Sharing the kinetic energy among the terms of the potential −2/√r + r in four dimensions

In the continuum in four dimensions, H = −∇² + V(r) (ħ = 1, mass ½), with V(r) = −2/√r + r. Bound the lowest level E for ℓ = 0, ℓ = 2 and ℓ = 4 by splitting H into two one-term problems. Errors, in brackets, are relative to the kinetic energy.

Bounds are rounded outwards (lower ones down, upper ones up), and the scaled levels ε are rounded down. Errors come from the printed numbers.

Give each term a share x of T = −∇². The lowest level of a sum is at least the sum of the lowest levels, which by scaling are 2^(4/3) ε/x^(1/3) for −2/√r and x^(1/3) ε for r. Each ε is the level for coefficients of unit size. It depends on λ, where the centrifugal term is (λ² − ¼)/r². Validated node counts bound ε from below. The best shares make ⟨T⟩ equal in the pieces' own ground states. Next, λ²/r² can have its own shares y, so that a piece's kinetic part is proportional to x(−d²/dr² − 1/(4r²)) + yλ²/r², and its own λ is λ√(y/x). The best y make the pieces agree on ⟨1/r²⟩ too. Moments are uncertified, as is a piece's slack, which is its energy in the true state minus its lowest level. Errors are measured from the middle of the true level's interval.

For ℓ = 0, λ = 1, and the true level has 1.2740463 < E < 1.2740464, ⟨T⟩ ≈ 1.25 and ⟨1/r²⟩ ≈ 0.698. With ε = −0.34284 and 2.87209, equal shares give −1.0884 + 2.2796, or E ≥ 1.191 (6.6%), and ⟨T⟩ ≈ 0.726 and 1.52. Shares 0.332 and 0.668 give −1.2476 + 2.5107, or E ≥ 1.263 (0.88%), with ⟨T⟩ ≈ 1.25 and 1.25, and ⟨1/r²⟩ ≈ 0.772 and 0.666. With both kinds of share:
term | x | y | own λ | ε | level | ⟨1/r²⟩ | share of slack
−2/√r | 0.25 | 0.396 | 1.2586 | −0.310655 | −1.24262 | 0.700 | 75%
r | 0.75 | 0.604 | 0.89740 | 2.76669 | 2.51370 | 0.700 | 25%
This sums to E ≥ 1.2710 (0.24%), so y removes 72% of the error. The radial function exp(−½(r/b)²) has ⟨H⟩ ≈ 2/b² − 1.83813/√b + 1.32934b. At b = 1.27 that is 1.2400 − 1.6311 + 1.6883, so E ≤ 1.298 (1.9%). The radial function exp(−½(r/b)^1.6) has ⟨H⟩ ≈ 1.2273188/b² − 1.6465019/√b + 1.69358703b. At b = 0.99 that is 1.2522383 − 1.6547967 + 1.6766512, so E ≤ 1.274093 (0.0037%).

For ℓ = 2, λ = 3, and the true level has 3.470083 < E < 3.470084, ⟨T⟩ ≈ 1.76 and ⟨1/r²⟩ ≈ 0.153. With ε = −0.200595 and 4.65816, equal shares give −0.637 + 3.697, or E ≥ 3.06 (23%), and ⟨T⟩ ≈ 0.425 and 2.46. Shares 0.172 and 0.828 give −0.90890 + 4.37412, or E ≥ 3.4652 (0.28%), with ⟨T⟩ ≈ 1.76 and 1.76, and ⟨1/r²⟩ ≈ 0.162 and 0.152. With both kinds of share:
term | x | y | own λ | ε | level | ⟨1/r²⟩
−2/√r | 0.1 | 0.191 | 4.1461 | −0.166963 | −0.906415 | 0.153
r | 0.9 | 0.809 | 2.8443 | 4.53247 | 4.376052 | 0.153
This sums to E ≥ 3.46963 (0.026%), so y removes 91% of the error. The radial function r² exp(−½(r/b)^1.7) has ⟨H⟩ ≈ 2.548188/b² − 1.3237214/√b + 2.424287b. At b = 1.2 that is 1.769575 − 1.208387 + 2.909144, so E ≤ 3.47034 (0.015%).

For ℓ = 4, λ = 5, and the true level has 5.1311640 < E < 5.1311641, ⟨T⟩ ≈ 2.22 and ⟨1/r²⟩ ≈ 0.0761. With ε = −0.149577 and 6.14867, equal shares give −0.475 + 4.880, or E ≥ 4.40 (33%), and ⟨T⟩ ≈ 0.317 and 3.25. Shares 0.116 and 0.884 give −0.77283 + 5.90109, or E ≥ 5.1282 (0.13%), with ⟨T⟩ ≈ 2.22 and 2.23, and ⟨1/r²⟩ ≈ 0.0791 and 0.0758. With both kinds of share:
term | x | y | own λ | ε | level | ⟨1/r²⟩
−2/√r | 0.066 | 0.124 | 6.8534 | −0.123674 | −0.771147 | 0.0761
r | 0.934 | 0.876 | 4.8423 | 6.03804 | 5.902169 | 0.0761
This sums to E ≥ 5.13102 (0.0065%), so y removes 95% of the error. The radial function r⁴ exp(−½(r/b)^1.7) has ⟨H⟩ ≈ 3.575966769/b² − 1.157619587/√b + 3.1034168877b. At b = 1.27 that is 2.217103831 − 1.027221276 + 3.941339447, so E ≤ 5.131223 (0.0027%).